Cutting a seven-site piece of the triangular lattice into fragments: lower bounds in the extended Hubbard model

The sites, with one orbital each, lie on a triangular grid:

   1   2
 3   4   5   6
       7

The 10 nearest-neighbour bonds are 1–2, 3–4–5–6, 1–3, 1–4, 2–4, 2–5, 4–7 and 5–7. The Hamiltonian is H = −t Σ hᵢⱼ + U Σ nᵢ↑nᵢ↓ + V Σ (nᵢ − 1)(nⱼ − 1), where hᵢⱼ = Σσ (c†ᵢσ cⱼσ + h.c.) hops along a bond. Here t = 1, U = 12 and V = 3 on the bonds, so energies are in units of t.

We bound E₀, the lowest energy of this finite lattice model with four electrons, using interacting pieces of at most six sites.

Bounds are rounded outwards (lower ones down, upper ones up). Gaps and percentages come from the printed numbers.

From above, the best determinant found, which breaks spin symmetry with |n↑ − n↓| up to 0.84, gives −3.327 and a Lanczos vector of spin 0 over 441 determinants gives E₀ ≤ −4.600, with a hopping energy of −7.09. For a lower bound, put xᵢ = nᵢ − 1 and qᵢ = xᵢ²/2. Since Σxᵢ = −3, the on-site terms equal 12Σqᵢ − 18, and any multiple μ(Σxᵢ + 3) can be subtracted. If H is cut into pieces, E₀ is at least the sum of their lowest eigenvalues, each taken over all electron numbers N and spins S (Anderson's bound).

Start with the stars (a site and its neighbours). A piece that lies inside a larger one is dropped. Each term is shared equally among those of the two pieces that contain it. Here μ = −7.8, which leaves a constant of 5.4.

piece | how many | N, S | energy ≥
−(h₁₂ + h₁₃ + h₁₄ + h₃₄) − 0.5(h₂₄ + h₂₅ + h₄₅ + h₄₇ + h₅₇) + 12(q₁ + q₃) + 6(q₂ + q₄ + q₅ + q₇) + 7.8(x₁ + x₃) + 3.9(x₂ + x₄ + x₅ + x₇) + 3(x₁x₂ + x₁x₃ + x₁x₄ + x₃x₄) + 1.5(x₂x₄ + x₂x₅ + x₄x₅ + x₄x₇ + x₅x₇) | 1 | 4, 1 | −6.617
−0.5(h₂₄ + h₂₅ + h₄₅ + h₄₇ + h₅₇) − h₅₆ + 6(q₂ + q₄ + q₅ + q₇) + 12q₆ + 3.9(x₂ + x₄ + x₅ + x₇) + 7.8x₆ + 1.5(x₂x₄ + x₂x₅ + x₄x₅ + x₄x₇ + x₅x₇) + 3x₅x₆ | 1 | 2, 0 | −4.868

So E₀ ≥ 5.4 − 6.617 − 4.868 = −6.085. The pieces' ground states disagree: ⟨h₄₅⟩ is 0.27 in {1, 2, 3, 4, 5, 7} but 1.22 in {2, 4, 5, 6, 7} (the trial state has 0.54), and ⟨q₂⟩ is 0.082 in {1, 2, 3, 4, 5, 7} but 0.443 in {2, 4, 5, 6, 7} (the trial state has 0.335). Moving a little of a term to the piece where it contributes the higher energy raises the sum.

The next table tunes the shares, then adds a free-electron piece that spans the whole graph (its minimum is −Σ|one-electron levels|), and then lets overlapping pieces trade terms Sᵢ·Sⱼ, xᵢxⱼ and longer hops that cancel in the sum. Each entry has its own tuned μ.

pieces | how many | sites in each | equal | tuned | free piece | trades | gap/hopping energy | seconds
bonds | 10 | 2 | −14.227 | −12.905 | −9.598 | −9.598 | 70% | 1.7
stars | 2 | 5–6 | −6.018 | −4.716 | −4.716 | −4.695 | 1.3% | 4.4
connected triples | 16 | 3 | −14.273 | −9.059 | −7.640 | −7.245 | 37% | 5.6
connected sets of four | 18 | 4 | −9.291 | −6.088 | −6.065 | −5.742 | 16% | 14

For the stars, the three steps remove 92%, 0% and 1% of the equal shares' gap.

Here is a whole certificate on the stars, with the shares from the column “trades” rounded. Here μ = −7.3, which leaves a constant of 3.9. One piece is left with no terms. A piece's slack is its mean in the trial state less its bound.

piece | copies | N, S | energy ≥ | slack
−(h₁₂ + h₁₃ + h₁₄ + h₃₄) − 0.88h₂₄ − 0.45h₂₅ − 0.11h₂₇ − 0.64h₄₅ − 0.83h₄₇ − 0.07h₅₇ + 12(q₁ + q₃) + 10.21q₂ + 11.02q₄ + 2.39q₅ + 4.57q₇ + 7.3(x₁ + x₃) + 6.34x₂ + 6.81x₄ + 2.1x₅ + 3.22x₇ + 3(x₁x₂ + x₁x₃ + x₁x₄ + x₃x₄) + 2.68x₂x₄ + 0.99x₂x₅ + 0.16x₂x₇ + 1.97x₄x₅ + 2.73x₄x₇ + 1.39x₅x₇ − 0.24S₂·S₄ + 0.33S₂·S₅ − 0.42S₂·S₇ − 0.13S₄·S₅ − 0.43S₄·S₇ + 0.12S₅·S₇ | 1 | 3, 1/2 | −5.634 | 0.046
−0.12h₂₄ − 0.55h₂₅ + 0.11h₂₇ − 0.36h₄₅ − 0.17h₄₇ − h₅₆ − 0.93h₅₇ + 1.79q₂ + 0.98q₄ + 9.61q₅ + 12q₆ + 7.43q₇ + 0.96x₂ + 0.49x₄ + 5.2x₅ + 7.3x₆ + 4.08x₇ + 0.32x₂x₄ + 2.01x₂x₅ − 0.16x₂x₇ + 1.03x₄x₅ + 0.27x₄x₇ + 3x₅x₆ + 1.61x₅x₇ + 0.24S₂·S₄ − 0.33S₂·S₅ + 0.42S₂·S₇ + 0.13S₄·S₅ + 0.43S₄·S₇ − 0.12S₅·S₇ | 1 | 2, 0 | −2.967 | 0.054

So E₀ ≥ 3.9 − 5.634 − 2.967 = −4.701. The slacks add up to 0.100, which is this certificate's gap up to rounding, and 54% of that lies in the piece on {2, 4, 5, 6, 7}. The best entry in the table of all the cuts gives −4.695 ≤ E₀ ≤ −4.600.